Casimir bounds for Cr₁₂Ni₂ as a polyhedron of 16 triangles and 4 quadrilaterals

Sites 1, 2, 3, 5…13 are Cr³⁺ (s = 3/2); sites 4, 14 are Ni²⁺ (s = 1). H = Σ J Sᵢ·Sⱼ over 32 bonds (model values, cm⁻¹):
J = 20 on 1–4, 2–4, 3–4, 4–5, 4–6, 4–7, 8–14, 9–14, 10–14, 11–14, 12–14, 13–14
J = 10 on the path 5–6–…–13, 1–2, 1–3, 2–3, 2–7, 2–12, 3–6, 3–11, 5–7, 6–10, 8–10, 8–12, 11–13
Bound E₀, the lowest of its 1.5×10⁸ energies, by splitting H into solvable pieces.

Bounds are rounded outwards (lower ones down, upper ones up). Gaps, the slack and its shares come from the printed numbers.

If H is a sum of pieces, E₀ is at least the sum of their lowest eigenvalues. S(A) sums the spins on the sites A, so S(A)² = Σ s(s+1) + 2Σ Sᵢ·Sⱼ. Two such spins of sizes a and b, coupled to c (written a ⊗ b → c), have S(A)·S(B) = [c(c+1) − a(a+1) − b(b+1)]/2. Images are under the 8 symmetries generated by (2 3)(6 7)(8 10)(11 12), (1 5)(2 6)(3 7)(8 11)(9 13)(10 12) and (1 9)(2 8)(3 10)(4 14)(5 13)(6 11)(7 12).

Minimizing each bond, E₀ ≥ −20×10×(3/2)×(3/2 + 1) − 12×20×1×(3/2 + 1) = −1350. That would need S₂·S(1,3,4,7,12) = −4×3.75 − 2.5 = −17.5, below its minimum −12.

A star is a site with some of its neighbours. A linear program shares the couplings among stars:
  15 S₄·S(1,2,3,5,6,7) ≥ −15×1×(9 + 1) = −150; likewise S₁₄·S(8…13)
  5 S₂·S(1,3,4,7,12) ≥ −5×(3/2)×(7 + 1) = −60 [8 images]
  5 S₁·S(2,3,4) ≥ −5×(3/2)×(4 + 1) = −37.5; likewise S₅·S(4,6,7), S₉·S(8,10,14) and S₁₃·S(11,12,14)
Pairs in several pieces get their full J: 2×5 = 10 on 1–2, 2–3, 2–7, 2–12; 15 + 5 = 20 on 1–4, 2–4 (and pairs equivalent by symmetry). So E₀ ≥ −2×150 − 8×60 − 4×37.5 = −930. No weights do better: ⟨Sᵢ·Sⱼ⟩ = −3 on 1–2; −1.5 on 1–4; −2.25 on 2–3, 2–7; −1.75 on 2–4; −2.75 on 2–12 (and images) obeys all such inequalities at this energy. But it makes S(1,2,3,4)² = 13.25 + 2×(−2×3 − 1.5 − 2.25 − 2×1.75) = −13.25, below its minimum 0.75.

Adding triangles and tetrahedra:
  5 S(1,2,3,4)² ≥ 5×(1/2)×(3/2) = 3.75; likewise S(4,5,6,7)², S(8,9,10,14)² and S(11,12,13,14)²
  5 S(2,4,7)² ≥ 0; likewise S(3,4,6)², S(8,12,14)² and S(10,11,14)²
  10 S₄·S(1,5) ≥ −10×1×(3 + 1) = −40; likewise S₁₄·S(9,13)
  10 S₂·S₁₂ ≥ −10×(3/2)×(3/2 + 1) = −37.5; likewise S₃·S₁₁, S₆·S₁₀ and S₇·S₈
Pairs in several pieces get their full J: 2×10 = 20 on 1–4, 2–4 (and pairs equivalent by symmetry). Subtract the squares' s(s+1) terms, 100×3.75 + 40×2 = 455. So E₀ ≥ 4×3.75 − 2×40 − 4×37.5 − 455 = −670. Bicliques such as S(2,4)·S(1,3,7) gain nothing.

S(A)², S(B)² and S(A)·S(B) commute, so mixed pieces are solvable too, bonded or not:
  20 S₄·S(1,2,3,5,6,7) + (30/11) S(1,2,3,5,6,7)² is least at 1 ⊗ 3 → 2: 20×(−4) + (30/11)×12 = −520/11 [2 images]
  −(60/11) S(1,2,3)·S(5,6,7) + (25/11) S(1,2,3)² + (25/11) S(5,6,7)² is least at 9/2 ⊗ 9/2 → 9: −(60/11)×(81/4) + (25/11)×(99/4) + (25/11)×(99/4) = 45/22 [2 images]
  5 S(2,7,8,12)² ≥ 0; likewise S(3,6,10,11)²
  −10 S₂·S₈ ≥ −10×(3/2)×(3/2) = −45/2; likewise S₃·S₁₀, S₆·S₁₁ and S₇·S₁₂
Pairs in several pieces get their full J: 60/11 + 50/11 = 10 on 1–2, 2–3; 60/11 − 60/11 = 0 on 1–5, 1–6, 2–6; 10 + 60/11 − 60/11 = 10 on 2–7; 10 − 10 = 0 on 2–8 (and pairs equivalent by symmetry). Subtract the squares' s(s+1) terms, 100×(15/4) = 375. So E₀ ≥ −2×520/11 + 2×45/22 − 4×45/2 − 375 = −6110/11.

Any state's mean energy bounds E₀ from above. A collinear state with 2, 4, 6, 8, 9, 11, 13 down frustrates 1–3, 2–4, 4–6, 5–7, 8–9, 10–14, 11–13, 12–14 and gives −8×30 − 16×22.5 + 4×22.5 + 4×30 = −390. In a coupled state Sᵢ acts as gᵢS(A) (projection theorem), with g = 1 at first. Joining A to B adds the energy K times the product S(A)·S(B), where K = Σ J gᵢgⱼ over the bonds between them:
  Align S(1,5) to 3: g = 1/2.
  Align S(2,6,8) to 9/2: g = 1/3.
  Align S(3,10,12) to 9/2: g = 1/3.
  Align S(9,13) to 3: g = 1/2.
  S(1,5) with S₄, 3 ⊗ 1 → 2: product (6 − 12 − 2)/2 = −4, K = 2×20×(1/2) = 20, energy −80; g scales by (12 − 4)/6 = 4/3 and −1/3.
  S(1,4,5) with S₁₄, 2 ⊗ 1 → 3: product (12 − 6 − 2)/2 = 2, K = 0, energy 0; g scales by (6 + 2)/12 = 2/3 and 1/3.
  S(2,6,8) with S₇, 9/2 ⊗ 3/2 → 3: product (12 − 24.75 − 3.75)/2 = −8.25, K = 3×10×(1/3) = 10, energy −82.5; g scales by (24.75 − 8.25)/12 = 11/8 and −3/8.
  S(2,6,7,8) with S(3,10,12), 3 ⊗ 9/2 → 3/2: product (3.75 − 12 − 24.75)/2 = −16.5, K = 6×10×(1/3)×(11/24) = 55/6, energy −151.25; g scales by (12 − 16.5)/3.75 = −6/5 and 11/5.
  S(1,4,5,14) with S(9,13), 3 ⊗ 3 → 0: product (0 − 12 − 12)/2 = −12, K = 2×20×(1/3)×(1/2) = 20/3, energy −80.
  S(2,3,6,7,8,10,12) with S₁₁, 3/2 ⊗ 3/2 → 0: product (0 − 3.75 − 3.75)/2 = −3.75, K = 3×10×(11/15) = 22, energy −82.5.
So E₀ ≤ −2×80 − 2×82.5 − 151.25 = −476.25, with S = 0.

method | certified E₀ | relative gap to −494.95
32 bonds | ≥ −1350.00 | 173%
+ 338 stars | ≥ −930.00 | 88%
+ 24 triangles and tetrahedra | ≥ −670.00 | 35%
+ 46 bicliques | ≥ −670.00 | 35%
10 pieces as above | ≥ −555.46 | 12%
best mixed pieces found on pairs, ≤ 6 connected sites, stars or bicliques (0.5 s) | ≥ −543.58 | 9.8%
SDP, ⟨O†O⟩ ≥ 0 for O linear in the spins (19 moments, <0.1 s) | ≥ −677.05 | 37%
SDP, O quadratic (623 moments, 1 s) | ≥ −503.42 | 1.7%
collinear | ≤ −390.00 | 21%
coupled | ≤ −476.25 | 3.8%
matrix-product state (80 multiplets kept, S = 0, 3 s) | ≤ −494.95 | 0

Uncertified ⟨Sᵢ·Sⱼ⟩, averaged over images, in the matrix-product state (coupled state in brackets): −0.22 (0.00) on 1–2, −1.87 (−2.00) on 1–4, −2.40 (−2.64) on 2–3, −0.12 (0.00) on 2–4, −2.64 (−2.64) on 2–7, −2.67 (−2.64) on 2–12. The last split's slack, −494.95 + 555.46 = 60.51, divides among its pieces by how far their means in that state (from unrounded correlations) exceed their minima:
piece | mean | minimum | share with images
−(60/11) S(1,2,3)·S(5,6,7) + (25/11) S(1,2,3)² + (25/11) S(5,6,7)² | 16 | 45/22 | 46%
5 S(2,7,8,12)² | 11.1 | 0 | 37%
−10 S₂·S₈ | −21.2 | −22.5 | 9%
20 S₄·S(1,2,3,5,6,7) + (30/11) S(1,2,3,5,6,7)² | −44.8 | −520/11 | 8%